Bounds from closed walks for the Hubbard model on the square lattice of plaquettes at n = 1

Spin-½ electrons move on an infinite two-dimensional lattice with sites A, B, C and D in each cell. Each cell's bonds, with the far end's cell offset in brackets, are of two types:
  α (in plaquettes): A–B, A–C, B–D, C–D, with t = 1
  β (between plaquettes): B–A(1,0), D–C(1,0), C–A(0,1), D–B(0,1), with t = 0.3
Each site has four bonds.

  H = −Σ_bonds t T_ij + Σ_sites U d_i,

with T_ij = Σ_σ (c†_iσ c_jσ + h.c.), n_i = n_i↑ + n_i↓ and d_i = n_i↑ n_i↓. Here U = 5. There is n = 1 electron per site, and e is the ground-state energy per site. What do closed walks prove about e and ⟨d⟩?

Bounds are rounded outwards (lower ones down, upper ones up). Gaps come from the printed bounds, as does the percentage after “at least”, which is rounded down.

The Langer–Mattis bound. The lattice is bipartite, with A and D on one side and B and C on the other, so averaging over particle–hole conjugation makes every ⟨n_iσ⟩ = ½. Then b_iσ = (2n_i,−σ − 1)c_iσ has {b, b†} = 1 and ⟨{c, b†}⟩ = 0, so c and b obey Pauli's principle as two orbitals would. Since d = (c†b + b†c)/4 + n_σ/2, H is quadratic in them apart from U/4 per site, and a level ε of the hopping matrix gives the block [[ε, 0.625], [0.625, 0]] for each spin. Filling the negative levels gives
  e ≥ 1.25 − avg √(ε² + 1.5625),
where avg is the mean over that matrix's spectrum. The Fermi sea in a staggered magnetic field ±Δ has ⟨d_i⟩ = ¼ − m_i², m_i being its staggered shift of ⟨n_i↑⟩. With |U|m² ≥ 2Δm − Δ²/|U|,
  e ≤ 1.25 + Δ²/5 − avg √(ε² + Δ²).

At wave vector k the levels solve ε⁴ − (4.36 + 1.2 cos k₁ + 1.2 cos k₂)ε² + 0.36 + 0.18 cos 2k₁ − 0.36 cos(k₁ + k₂) − 0.36 cos(k₁ − k₂) + 0.18 cos 2k₂ = 0. Let w count the walks of j steps to each site, weighted by the product of their t. Then Σw², averaged over the start, is M_2j = avg ε^2j.
  From A (and likewise B, C and D), by j:
    1: 1 on B, C; 0.3 on B(−1,0), C(0,−1). Σw² = 2.18.
    2: 2.18 on A; 2 on D; 0.6 on D(−1,0), D(0,−1); 0.3 on A(−1,0), A(0,−1), A(0,1), A(1,0); 0.18 on D(−1,−1). Σw² = 9.8648.
    3: 4.45 on B, C; 1.608 on B(−1,0), C(0,−1); 0.9 on C(−1,0), B(0,−1), B(0,1), C(1,0); 0.3 on C(0,1), B(1,0); 0.27 on B(−1,−1), C(−1,−1), B(−1,1), C(1,−1); 0.09 on B(−2,0), C(0,−2). Σw² = 48.504128.
    4: 9.8648 on A; 9.44 on D; 3.924 on D(−1,0), D(0,−1); 2.616 on 4 sites; 1.5048 on D(−1,−1); 1.2 on D(0,1), D(1,0); 0.54 on 4 sites; 0.36 on 4 sites; 0.108 on D(−2,−1), D(−1,−2); 0.09 on 4 sites. Σw² ≈ 251.48.
    5: 21.2668 on B, C; 9.95088 on B(−1,0), C(0,−1); 6.81 on 4 sites; 3.951 on C(0,1), B(1,0); 2.862 on 4 sites; 1.2672 on B(−2,0), C(0,−2); 0.9 on 4 sites; 0.45 on 4 sites; 0.27 on 4 sites; 0.135 on 4 sites; 0.09 on C(0,2), B(2,0); 0.027 on B(−3,0), C(0,−3). Σw² ≈ 1359.7.
Carried on to j = 6, this gives M_2 = 2.18, M_4 = 9.8648, M_6 = 48.504128, M_8 ≈ 251.48, M_10 ≈ 1359.7 and M_12 ≈ 7601.6. Numbers marked ≈ are rounded from exact fractions, which the later steps use.

In x = ε², the square root has negative even derivatives and positive odd ones. So Gauss's quadrature overestimates its mean, and Radau's, with an extra node at x = 0, underestimates it.
  One Gauss node, at M_2: e ≥ 1.25 − √(2.18 + 1.5625) ≥ −0.6846.
  One Radau node, at M_4/M_2 ≈ 4.5251 with weight M_2²/M_4 ≈ 0.48175, and Δ = 2.2: 1.25 + 0.968 − (0.51825) × 2.2 − (0.48175)√(4.5251 + 4.84) gives e ≤ −0.3964.
More nodes are zeros of the orthogonal polynomials P_(j+1) = εP_j − a_j P_(j−1), with a_j = 2.18, 12781/5450, ≈0.75592, ≈2.9979, ≈1.3508, ≈1.2667. An equation with ≈ has rounded coefficients, and the nodes solve the exact one. Each sum is of weight × square root, and its bound is certified from unrounded values.
  Gauss, to M_6: x² − 5.2811x + 1.6479 ≈ 0 at 0.33304 and 4.94801; 0.59979 × 1.37679 + 0.40021 × 2.55157 ≈ 1.84695, so e ≥ −0.5970.
  Radau, to M_8, Δ = 2.1: x² − 8.2789x + 15.214 ≈ 0 at 2.75329 and 5.52564; 0.46211 × 2.10000 + 0.28574 × 2.67643 + 0.25215 × 3.15209 ≈ 2.52999, so e ≤ −0.3979.
  Gauss, to M_10: x³ − 9.6298x² + 22.348x − 2.2261 ≈ 0 at 0.104243, 3.609807 and 5.915732; 0.513130 × 1.291024 + 0.326845 × 2.274271 + 0.160025 × 2.734636 ≈ 1.843407, so e ≥ −0.5935.
  Radau, to M_12, Δ = 2.1: x³ − 10.896x² + 32.834x − 21.497 ≈ 0 at 0.90276, 3.92164 and 6.07205; 0.41426 × 2.10000 + 0.12985 × 2.30494 + 0.32803 × 2.88646 + 0.12786 × 3.23760 ≈ 2.53005, so e ≤ −0.3980.
Walks of 16, 24 or 32 steps give −0.5933 ≤ e ≤ −0.3980, in <0.1 s. By Radau's rule the lower formula is at most −0.5932.

Anderson's bound instead spreads one cell of H − μN over equivalent terms of an operator h on the sites A00 B00 C00 D00 B01 C10, numbered from 1, and takes its lowest level over all particle numbers. Sites are named by position, so B10 is site B of cell (1,0). The best weights, at μ = 2.5, round to
  h = −1.27(T_12 + T_13)/2 − 2.73(T_24 + T_34)/2 − 1.2(T_45 + T_46)/2 + 2.46 d_1 + 5.09(d_2 + d_3)/2 + 12.45 d_4 − 1.23 n_1 − 2.55(n_2 + n_3)/2 − 6.22 n_4.
With 0, 1, 2, … electrons the lowest levels are about 0.00, −6.99, −9.90, −11.09, −12.06, −12.176, −12.176, −12.176, −12.06, −11.10, −9.91, −7.00, 0.00. The proved minimum gives e ≥ [−12.1761 + 2.5 × 4]/4 ≥ −0.5441.
Below, U varies, and the best bounds' gap is relative to |upper bound|.
U | Langer–Mattis | cluster | upper bound | gap
1.25 | −0.9314 | −1.0284 | −0.8532 | 9.2%
2.5 | −0.7897 | −0.8215 | −0.6445 | 23%
5 | −0.5933 | −0.5441 | −0.3980 | 37%
10 | −0.3780 | −0.3048 | −0.2129 | 43%
20 | −0.2090 | −0.1570 | −0.1083 | 45%
The cluster is better at U = 5, 10 and 20. At large U the two formulas tend to −4.36/|U| and −2.18/|U|.

At U = 5, a matrix-product state of bond dimension 120 on independent strips improves the upper bound to −0.4695, so at least 36% of the gap between the two 32-step bounds lies on the upper side. Thus −0.5441 ≤ e ≤ −0.4695. The lower bound comes from the cluster, as worked above. Since e is concave in U with slope ⟨d⟩, the chord to U = 10 gives ⟨d⟩ ≥ (−0.3048 + 0.4695)/5 ≥ 0.032, and that to U = 1.25 gives ⟨d⟩ ≤ (−0.4695 + 0.9314)/3.75 ≤ 0.124. Uncertified, the lower formula's slope is 0.062, and the best trial state has 0.060.